Three electrons on a sphere around a monopole

Three electrons move on a continuous sphere of radius R = 5 bohr, pierced evenly by three flux quanta (all Landau levels, no Zeeman term). In units of R and ħ²/mR², and with kinetic momenta π, H = Σ½πᵢ² + ΣV over three pairs, with V = 5/r along the chord r. E is the lowest level with S = 1/2, L = 1/2.

Bounds are rounded outwards (lower ones down, upper ones up). Gaps come from the printed numbers.

Shells l = 3/2, 5/2, 7/2, 9/2, … have energies 0.75, 3.25, 6.75, 11.25, … This symmetry first occurs in the configuration (3/2)³, and has 1, 2, 2, 1, 1, 4, 2, … multiplets at kinetic energies 2.25, 4.75, 7.25, 8.25, 9.75, 10.75, 13.25, … So r ≤ 2 gives E ≥ 2.25 + 3 × 2.5 = 9.75.

In Legendre polynomials 1/r = ΣPₖ and r = 4/3 − (4/5)P₁ − (4/21)P₂ − (4/45)P₃ − … By exchange symmetry and angular momentum J, that state and the first of some other symmetries have these numbers of pairs.
pair | J | ⟨1/r⟩ = ⟨P₀⟩ + ⟨P₁⟩ + … | ⟨r⟩ | S = 1/2, L = 1/2 | S = 3/2, L = 3/2 | S = 1/2, L = 3/2 | S = 1/2, L = 5/2
(3/2)², antisymmetric | 0 | 1 − 3/5 + 1/5 − 1/35 = 4/7 | 16/9 | 0 | 1/2 | 5/4 | 0
(3/2)², antisymmetric | 2 | 1 − 3/25 − 3/25 − 1/175 = 132/175 | 2288/1575 | 3/2 | 5/2 | 1/4 | 3/2
(3/2)², symmetric | 1 | 1 − 11/25 + 1/25 + 3/175 = 108/175 | 176/105 | 3/2 | 0 | 9/20 | 7/10
(3/2)², symmetric | 3 | 1 + 9/25 + 1/25 + 1/1225 = 1716/1225 | 2288/2205 | 0 | 0 | 21/20 | 4/5
For S = 1/2, L = 1/2, first order is 2.25 + 5 × (1.1314 + 0.9257), so E ≤ 12.536. Bazley's V ≥ Π(ΠV⁻¹Π)⁻¹Π, with Π projecting on this configuration, puts 1/⟨r⟩ for ⟨1/r⟩, giving 2.25 + 5 × (1.0326 + 0.8949) ≈ 11.888, but the untouched levels start at 4.75, so only that much is proved.

Projecting V + c on all products under a kinetic cut leaves the others above cut − 3c. For example 1/(V + 7.5) ≈ 0.0855 − 0.0227P₁ − 0.0134P₂ − 0.00888P₃ − … Against Rayleigh–Ritz there, relative to the Coulomb shift 9.95:
cut | multiplets | c | lower | upper | gap | time
8.25 | 5 | 0 | 8.250 | 12.258 | 40% | 30 ms
13.25 | 11 | 0.3 | 12.186 | 12.214 | 0.28% | 80 ms
21.25 | 26 | 3 | 12.1958 | 12.2010 | 0.052% | 0.25 s
34.75 | 60 | 7.5 | 12.1980 | 12.1994 | 0.014% | 1.8 s
At the last cut c = 0 would give 12.1971. Altogether 12.1980 ≤ E ≤ 12.1994. In the trial state's main configurations, the projected (and trial) state has weight 0.947 (0.947) in (3/2)³, 0.025 (0.025) in (3/2)(5/2)², 0.023 (0.023) in (3/2)²(5/2) and 0.003 (0.003) in (3/2)(5/2)(7/2), and its pairs average P₁ ≈ −0.338 (−0.338), P₂ ≈ −0.057 (−0.057) and P₃ ≈ 0.044 (0.045).

The same method encloses those other symmetries' lowest levels.
symmetry | first in | first order | lowest level | against E
S = 3/2, L = 3/2 | (3/2)³ | 2.25 + 5 × (0.2857 + 1.8857) ≈ 13.107 | [12.5235, 12.5254] | 0.3241 to 0.3274 above
S = 1/2, L = 3/2 | (3/2)³ | 2.25 + 5 × (0.7143 + 0.1886 + 0.2777 + 1.4709) ≈ 15.508 | [13.030, 13.041] | 0.8306 to 0.8430 above
S = 1/2, L = 5/2 | (3/2)³ | 2.25 + 5 × (1.1314 + 0.4320 + 1.1207) ≈ 15.671 | [13.2637, 13.2709] | 1.0643 to 1.0729 above